The third gap of the optical superlattice −4 cos 2x − 12 cos 4x + 6 cos 8x

An atom on the infinite line has H = −d²/dx² + V with V = −4 cos 2x − 12 cos 4x + 6 cos 8x, of period π, in recoil units. Bound the gap between bands 3 and 4.

Bounds are rounded outwards (lower ones down, upper ones up). Percentages, and bounds on the gap for this V, come from the printed numbers.

V is even, so by Floquet theory gap n lies between the levels aₙ and bₙ that grow out of cos nx and sin nx. Here they are a₃ and b₃, of antiperiod π. Subdividing the period proves V ≥ v = −12.5, against −22 from the amplitudes alone.

a₃ is the second level among cos x, cos 3x, cos 5x, …, where
V cos x = −2 cos x − 8 cos 3x − 6 cos 5x + 3 cos 7x + 3 cos 9x
V cos 3x = −8 cos x + cos 5x − 6 cos 7x + 3 cos 11x
V cos 5x = −6 cos x + cos 3x − 2 cos 7x − 6 cos 9x + 3 cos 13x
V cos 7x = 3 cos x − 6 cos 3x − 2 cos 5x − 2 cos 9x − 6 cos 11x + 3 cos 15x
Twice the mean of f(H − E)g, for f and g up to cos 7x, is the matrix

  [−1 − E, −8, −6, 3]
  [−8, 9 − E, 1, −6]
  [−6, 1, 25 − E, −2]
  [3, −6, −2, 49 − E]

At E = 11.44 its pivots in Gaussian elimination (exact in sign) are −12.4, 2.70, 7.73 and −0.0493. As two are negative, min–max gives a₃ < 11.44. On the omitted waves H − E ≥ q² + v − E, where q ≥ 9 is the wave number. So the Schur complement is at least the matrix minus Σ uuᵀ/(q² + v − E), with u each wave's column of couplings. For the lower bound take E = 11.4:

omitted | u | denominator
cos 9x | (3, 0, −6, −2) | 81 − 12.5 − 11.4 = 57.1
cos 11x | (0, 3, 0, −6) | 121 − 12.5 − 11.4 = 97.1
cos 13x | (0, 0, 3, 0) | 169 − 12.5 − 11.4 = 145.1
cos 15x | (0, 0, 0, 3) | 225 − 12.5 − 11.4 = 201.1

The entries that change are
(1, 1): −12.4 − 9/57.1 ≈ −12.5576
(1, 3): −6 + 18/57.1 ≈ −5.6848
(1, 4): 3 + 6/57.1 ≈ 3.1051
(2, 2): −2.4 − 9/97.1 ≈ −2.4927
(2, 4): −6 + 18/97.1 ≈ −5.8146
(3, 3): 13.6 − 36/57.1 − 9/145.1 ≈ 12.9075
(3, 4): −2 − 12/57.1 ≈ −2.2102
(4, 4): 37.6 − 4/57.1 − 36/97.1 − 9/201.1 ≈ 37.1144

The pivots become −12.6, 2.60, 7.28 and 0.221. As only one is negative, a₃ ≥ 11.4.

b₃ is the second level among sin x, sin 3x, sin 5x, …, where
V sin x = 2 sin x + 4 sin 3x − 6 sin 5x − 3 sin 7x + 3 sin 9x
V sin 3x = 4 sin x − 5 sin 5x − 6 sin 7x + 3 sin 11x
V sin 5x = −6 sin x − 5 sin 3x − 2 sin 7x − 6 sin 9x + 3 sin 13x
V sin 7x = −3 sin x − 6 sin 3x − 2 sin 5x − 2 sin 9x − 6 sin 11x + 3 sin 15x
Up to sin 7x the matrix is

  [3 − E, 4, −6, −3]
  [4, 9 − E, −5, −6]
  [−6, −5, 25 − E, −2]
  [−3, −6, −2, 49 − E]

At E = 7.06 its pivots are −4.06, 5.88, 6.56 and −0.134. As two are negative, b₃ < 7.06. For the lower bound take E = 6.97:

omitted | u | denominator
sin 9x | (3, 0, −6, −2) | 81 − 12.5 − 6.97 = 61.53
sin 11x | (0, 3, 0, −6) | 121 − 12.5 − 6.97 = 101.53
sin 13x | (0, 0, 3, 0) | 169 − 12.5 − 6.97 = 149.53
sin 15x | (0, 0, 0, 3) | 225 − 12.5 − 6.97 = 205.53

The entries that change are
(1, 1): −3.97 − 9/61.53 ≈ −4.11627
(1, 3): −6 + 18/61.53 ≈ −5.70746
(1, 4): −3 + 6/61.53 ≈ −2.90249
(2, 2): 2.03 − 9/101.53 ≈ 1.94136
(2, 4): −6 + 18/101.53 ≈ −5.82271
(3, 3): 18.03 − 36/61.53 − 9/149.53 ≈ 17.38473
(3, 4): −2 − 12/61.53 ≈ −2.19503
(4, 4): 42.03 − 4/61.53 − 36/101.53 − 9/205.53 ≈ 41.56663

The pivots become −4.12, 5.83, 6.22 and 0.111. As only one is negative, b₃ ≥ 6.97.

So 4.34 ≤ a₃ − b₃ ≤ 4.47. With other numbers of waves in each sector:

waves | b₃ | a₃ | uncertainty/gap | time
2 | [4.6, 11.1] | [8.9, 13.5] | 251% | 3 ms
3 | [6.4, 8.2] | [10.9, 12.5] | 77% | 2 ms
4 | [6.972, 7.057] | [11.405, 11.439] | 2.7% | 2 ms
5 | [6.984, 7.018] | [11.405, 11.439] | 1.5% | 2 ms
6 | [6.9862, 6.9941] | [11.4087, 11.4133] | 0.28% | 2 ms
7 | [6.9866, 6.9884] | [11.4090, 11.4106] | 0.077% | 2 ms
8 | [6.986724, 6.986771] | [11.4090951, 11.4090987] | 0.0011% | 2 ms
9 | [6.9867269, 6.9867299] | [11.4090951, 11.4090984] | 0.00014% | 2 ms

The gap therefore lies in [4.4223652, 4.4223715]. Against a₃ ≈ 11.40910, the upper bound from four waves, 11.43875, is 0.02965 too high and the lower one, 11.40551, is 0.00359 too low. Using the smallest denominator throughout would leave it 0.03113 too low. Aronszajn's projection of V − v on the same waves leaves it 0.00293 too low.

Perturbatively, a₃ − b₃ is about twice the amplitude for scattering from wave number −3 to 3. Keeping only forward steps:
−3 → −1 → 1 → 3: (−2)×(−2)×(−2)/(8×8) ≈ −0.125
−3 → −1 → 3: (−2)×(−6)/8 ≈ 1.50
−3 → 1 → 3: (−6)×(−2)/8 ≈ 1.50
Twice their sum is about 5.75, which is 1.30 times the true value.

Changing one amplitude:

amplitude of cos 8x | a₃ − b₃
−6 | [2.69, 2.70]
0 | [3.70, 3.71]
3 | [4.10, 4.11]
6 | [4.42, 4.43]
12 | [4.80, 4.81]
18 | [4.92, 4.93]